P–H stretches of propargylphosphine with 3 quanta

In propargylphosphine (SMILES C#CCP), with the dihedral C–C–P–(lone pair) near 180°, take 2 P–H bonds that share their P atom, namely those of the PH₂ group, and no other motion. With Δrᵢ a bond's extension and Morse parameters a = 1.63 Å⁻¹, let xᵢ = aᵢΔrᵢ ∈ ℝ, pᵢ = −i∂/∂xᵢ and yᵢ = 1 − exp(−xᵢ). Masses, angles and B3LYP/def2-SVP force constants, rounded, give in cm⁻¹

H = 45.9(p₁² + p₂²) − 0.16p₁p₂ + 31000(y₁² + y₂²) − 110y₁y₂.

With eigenvalues E₀ ≤ E₁ ≤ … counted by multiplicity, enclose the cluster E₆ to E₉, in which the bonds share 3 quanta. All claims are about this model, not about experiment.

Bounds, including derived ones and the highest Ritz value, are rounded outwards (lower ones down, upper ones up), and the fraction paid for each cross term is rounded up. Percentages come from the printed numbers.

Uncoupled, the Morse levels are 2385.707(v + ½) − 45.9(v + ½)². In products of those states the cluster's diagonal energies are 8968.8 for |30⟩, |03⟩; 9152.1 for |21⟩, |12⟩. Moving one quantum gives elements such as ⟨30|H|21⟩ = −6.4 and ⟨21|H|12⟩ = −7.4; for harmonic bonds 1 and 2 with a single quantum it would be −0.08·25.99 − 55/25.99 = −4.2, where 25.99 is √(31000/45.9). The eigenvalues of this block are the usual local-mode estimate, and are not bounds.

To count levels, pay for each cross term out of its two squares (2|ab| ≤ a² + b²). That leaves 0.998 of the pᵢ² terms and 0.998 of the yᵢ² terms, so H is at least a sum of Morse oscillators with levels 2380.936(v + ½) − 45.8082(v + ½)². It gives E₆ ≥ 8951.1, which is 17.4 too low. But it has just 10 states with at most 3 quanta, and the lowest of the others, |04⟩, proves E₁₀ ≥ 10965.6.

That is 1806 above the highest Ritz value in those 10 products, 9159.71, so Temple's inequality, with that Ritz vector's variance, gives E₉ ≥ 9159.69. For the other levels it would divide by spacings inside the cluster. Lehmann's method needs only the outer gap: if (H − λ)(H − 10965.6) is negative on a j-dimensional space, then E_(10−j) > λ. The table gives the distance between Lehmann's and Ritz's bounds before rounding (but with their floating-point margins), for three levels and for the widest in the cluster, which is also given relative to the cluster's spread of 191.

quanta in the basis | functions | E₀ | E₆ | E₉ | widest | widest/spread | time
≤ 3 | 10 | 3.0×10⁻⁸ | 0.0034 | 0.0080 | 0.0080 | 0.0042% | 20 ms
≤ 5 | 21 | 3.6×10⁻⁸ | 1.6×10⁻⁵ | 9.2×10⁻⁵ | 9.2×10⁻⁵ | 4.8×10⁻⁵% | 30 ms
≤ 7 | 36 | 4.6×10⁻⁸ | 1.6×10⁻⁷ | 1.9×10⁻⁶ | 1.9×10⁻⁶ | 9.9×10⁻⁷% | 30 ms
≤ 9 | 55 | 6.3×10⁻⁸ | 2.1×10⁻⁸ | 8.9×10⁻⁸ | 8.9×10⁻⁸ | 4.7×10⁻⁸% | 30 ms

The best enclosures are 2362.71665 ≤ E₀ ≤ 2362.71666 and the following. The last column is the Ritz state's weight on products with all quanta in one bond, uncertified.

level | enclosure | block's eigenvalue | which is | weight
E₆ | [8968.53101, 8968.53102] | 8968.53220 | too high | 1.00
E₇ | [8968.60220, 8968.60221] | 8968.60428 | too high | 1.00
E₈ | [9144.88634, 9144.88635] | 9144.89077 | too high | 0.001
E₉ | [9159.69622, 9159.69623] | 9159.70025 | too high | 0.001

The same calculation encloses the lower clusters. The lowest 2 levels of a cluster span [7.9064, 7.9065] with 1 quantum, [0.93720, 0.93722] with 2 and [0.071180, 0.071200] with 3. So for these P–H bonds the span provably shrinks from 1 to 3 quanta.

Gaps and ratios use the printed bounds unless stated. Intermediate decimals and uncertified values are each rounded from full precision.